The Neumann gap of a polyomino of 20 squares

· A · · · B · ·
· C D E F G · ·
· H I J K L M N
· O · P Q · R ·
S T · · · · · ·

With ∂ψ/∂n = 0 on the boundary of these 20 unit squares, the continuum −∇² has λ₁ = 0. Bound λ₂. Where is its eigenfunction steepest?

Bounds are rounded outwards (lower ones down, upper ones up). Widths come from the printed bounds.

Let m be the mean of ψ on a square. Over adjacent pairs, Σ(m − m′)² ≤ ∫|∇ψ|², and the variance within the squares is at most ∫|∇ψ|²/π². Adding the variances between and within them gives 1/λ₂ ≤ 1/a + 1/π², where a is the gap of the squares' graph Laplacian.

Dropping CH, DI, FK, GL and PQ leaves a tree. Join every pair of squares by its path. By Cauchy–Schwarz, 20/a is at most the largest total length of the paths through one link.

link | smaller side | sizes | each side's summed distances to it | total length
EJ | ABCDEFG | 7, 13 | 12, 32 | 7×13 + 13×12 + 7×32 = 471
JK | KLMNQR | 6, 14 | 10, 35 | 6×14 + 14×10 + 6×35 = 434
IJ | HIOST | 5, 15 | 10, 36 | 5×15 + 15×10 + 5×36 = 405
HI | HOST | 4, 16 | 6, 51 | 4×16 + 16×6 + 4×51 = 364
KL | LMNR | 4, 16 | 5, 50 | 4×16 + 16×5 + 4×50 = 344
HO | OST | 3, 17 | 3, 67 | 3×17 + 17×3 + 3×67 = 303
LM | MNR | 3, 17 | 2, 66 | 3×17 + 17×2 + 3×66 = 283
DE | ACD | 3, 17 | 3, 51 | 3×17 + 17×3 + 3×51 = 255
EF | BFG | 3, 17 | 3, 51 | 3×17 + 17×3 + 3×51 = 255
OT | ST | 2, 18 | 1, 84 | 2×18 + 18×1 + 2×84 = 222
CD | AC | 2, 18 | 1, 68 | 2×18 + 18×1 + 2×68 = 190
FG | BG | 2, 18 | 1, 68 | 2×18 + 18×1 + 2×68 = 190
ST | S | 1, 19 | 0, 102 | 19 + 102 = 121
AC | A | 1, 19 | 0, 86 | 19 + 86 = 105
BG | B | 1, 19 | 0, 86 | 19 + 86 = 105
MN | N | 1, 19 | 0, 84 | 19 + 84 = 103
MR | R | 1, 19 | 0, 84 | 19 + 84 = 103
KQ | Q | 1, 19 | 0, 58 | 19 + 58 = 77
JP | P | 1, 19 | 0, 50 | 19 + 50 = 69

So a ≥ 20/471 and λ₂ ≥ 0.0422. The full Laplacian has the diagonal (1, 1, 3, 3, 3, 3, 3, 3, 3, 4, 4, 3, 3, 1, 2, 2, 2, 1, 1, 2). With 0.106 taken off it, the pivots are 0.894, 0.894, 1.78, 2.33, 2.46, 2.49, 1.37, 2.17, 1.60, 2.37, 2.64, 1.41, 2.19, 0.437, 0.956, 1.02, −1.33, 0.434, 0.894, 0.0023. Only Q's is negative, so a > 0.106 and λ₂ ≥ 0.104. From above, try a bilinear ψ with these corner values:

  ·   9   9   ·   · −10 −10   ·   ·
  ·   9   8   2  −3  −9 −10   ·   ·
  ·  10   8   3  −3  −8 −12 −17 −18
  ·  14  11   1  −3  −7 −15 −17 −18
 23  20  19  −2  −3  −4 −17 −17   ·
 23  22  22   ·   ·   ·   ·   ·   ·

Summed from A to T, ∫|∇ψ|² = (4 + 4 + 16 + 184 + 184 + 184 + 48 + 112 + 364 + 160 + 124 + 238 + 96 + 6 + 322 + 60 + 60 + 16 + 34 + 40)/6 = 376, ∫ψ² = (2758 + 3424 + 2764 + 1084 + 94 + 1282 + 3444 + 4216 + 1366 + 88 + 1054 + 4084 + 8418 + 11028 + 9376 + 138 + 678 + 9808 + 17440 + 15520)/36 = 2724 and ∫ψ = 1. Without its mean, ψ gives λ₂ ≤ 0.139. On triangles of diameter h, Crouzeix–Raviart elements with Liu's correction, and conforming linear ones, give these lower and upper bounds:

h | edges | lower | upper | width/upper | time
1 | 136 | 0.114 | 0.140 | 19% | 10 ms
1/2 | 512 | 0.1207 | 0.1307 | 7.7% | 20 ms
1/4 | 1984 | 0.1235 | 0.1275 | 3.1% | 40 ms
1/8 | 7808 | 0.1246 | 0.1263 | 1.3% | 0.3 s (also bounding λ₃ to λ₆)

As the last mesh also gives λ₃ ≥ 0.295, the level is simple. An accurate trial state spends these percentages of its kinetic energy in each square, uncertified:

 · <1  ·  ·  · <1  ·  ·
 ·  2  7  8  7  3  ·  ·
 ·  9 15  8  6  9  5 <1
 · 13  ·  2  1  ·  1  ·
 1  3  ·  ·  ·  ·  ·  ·

I, L and O take 37% of it, on 15% of the area.